Ground state of 33 particles with the logarithmic repulsion −ln r in a 2D harmonic trap

33 identical classical particles move in 2 dimensions, each with the energy U = ρ²/2 at distance ρ from the centre. Each of the 528 pairs adds v = −ln r, with r the straight-line distance. Enclose the lowest energy E₀ over all configurations.

Bounds are rounded outwards (lower ones down, upper ones up). Gaps come from the printed bounds.

The tangent in r² at r = 5.75 gives v ≥ −1.2492 − 0.015123r² (rounded outwards). As Σ_pairs r² ≤ 33 Σρ², each particle is left with U − 0.499059ρ² ≥ 0, and E₀ ≥ −660. A regular 33-gon at ρ = 4 has the distances 0.76, 1.514, 2.254, 2.973, 3.666, 4.325, 4.945, 5.521, 6.046, 6.517, 6.928, 7.277, 7.56, 7.774, 7.919, 7.991. Unrounded, they give v = 0.2738, −0.4148, −0.8126, −1.090, −1.299, −1.464, −1.598, −1.708, −1.799, −1.874, −1.936, −1.985, −2.023, −2.051, −2.069, −2.078, with U = 8, so E₀ ≤ −525.6.

The best of 600 numerical descents (one mirror line), with its particles grouped by ρ, and with distances and energies from the unrounded positions:
particles | ρ | azimuths φ (°) | nearest r | ΣU | Σv within
5 | 1.42 to 1.43 | 17 89 161 233 305 | 1.671 | 5.049 | −7.538
11 | 3.06 to 3.25 | 20 53 86 119 151 184 216 250 282 315 347 | 1.72 to 1.79 | 55.020 | −76.531
17 | 4.86 to 4.97 | 0 21 43 64 85 106 127 148 170 191 212 233 254 275 297 318 339 | 1.72 to 1.82 | 203.931 | −240.176
Pairs between rows add −63.323 (1 with 2), −135.047 (1 with 3), −297.123 (2 with 3). The total, verified and rounded up, gives E₀ ≤ −555.738.

Let K(x, x′) = Σ_m K_m(ρ, ρ′) cos m(φ − φ′). If each K_m is a positive semidefinite form in a few functions of ρ, then Σ_ij K, with i = j included, is a sum of squares. Subtracting it and sharing the one-body terms among the pairs gives E₀ ≥ 528 min [v − 2K(x, x′) + W(x) + W(x′)] with W = [U − K(x, x)]/32. With functions adapted to the trial configuration above, a semidefinite program picks K at sampled positions, and the minimum is then bounded rigorously on small cells, and far out by the growth of U. Its dual, the relaxed optimum, is a pair distribution that no configuration need have. The table gives its (uncertified) particle count and mean ρ in zones cut midway between the rows above. Gaps are relative to 33a|v′(a)| = 33.0, with a = 1.74 the median nearest distance.
functions for m = 0, 1, … | relaxed optimum | lower bound | gap | seconds
4 2 2 1 1 1 | 7.56 at 1.7, 8.48 at 3.28, 16.96 at 5.05 | −569.9 | 43% | 5.1
5 4 3 2 2 2 1 1 1 | 7.9 at 1.91, 6.4 at 3.38, 18.7 at 4.69 | −559.46 | 11% | 5.4
7 5 5 4 4 3 3 2 2 2 1 1 1 | 4.78 at 1.46, 11.11 at 3.16, 17.11 at 4.84 | −556.289 | 1.7% | 8.6
9 7 7 6 6 6 5 5 4 4 3 3 3 2 2 2 1 1 1 | 5.41 at 1.48, 10.68 at 3.2, 16.91 at 4.9 | −555.856 | 0.36% | 21
11 9 9 8 8 8 7 7 6 6 5 5 4 4 4 3 3 3 2 2 2 1 1 1 1 | 5.01 at 1.42, 11.06 at 3.17, 16.93 at 4.9 | −555.832 | 0.28% | 39

A harmonic costs nothing on a thin ring where its own sum vanishes. On the trial's largest row, the unrounded angles give Σ_ij cos m(φ − φ′) = 0.0001, 1×10⁻⁶, 4×10⁻⁷, 1×10⁻⁵, 0.01, 0.0002, 0.0001, 4×10⁻⁹, 0, 0.0002, 0.0007, 0.08, 8×10⁻⁵, 7×10⁻⁶ for m = 1 to 14. Most of the best kernel's gap of 0.094 is lost in passing from sampled positions to whole cells.

The number n of particles with ρ < 4.0625 is 16 in the trial and 16.07 in the best kernel's relaxed optimum. Once n is fixed, pairs with two, one or no particles there can have separate minima. For n = 16 a new kernel gives 120 × (−1.05277) + 272 × (−1.052698) + 136 × (−1.052571) ≥ −555.816. One more kernel is made for n = 0 to 15 together and one for n = 17 to 33 together (153 s in all), and each n takes the best bound from any kernel, the earlier ones included:
n | E, at least
0 to 13 | −555.696
14 | −555.745
15 | −555.795
16 | −555.816
17 | −555.800
18 | −555.774
19 | −555.747
20 to 33 | −555.719
Bounds above −555.738 rule out all but n = 14 to 19 for a ground state. In all, −555.816 ≤ E₀ ≤ −555.738, a gap of 0.24% against the tangent's 316%.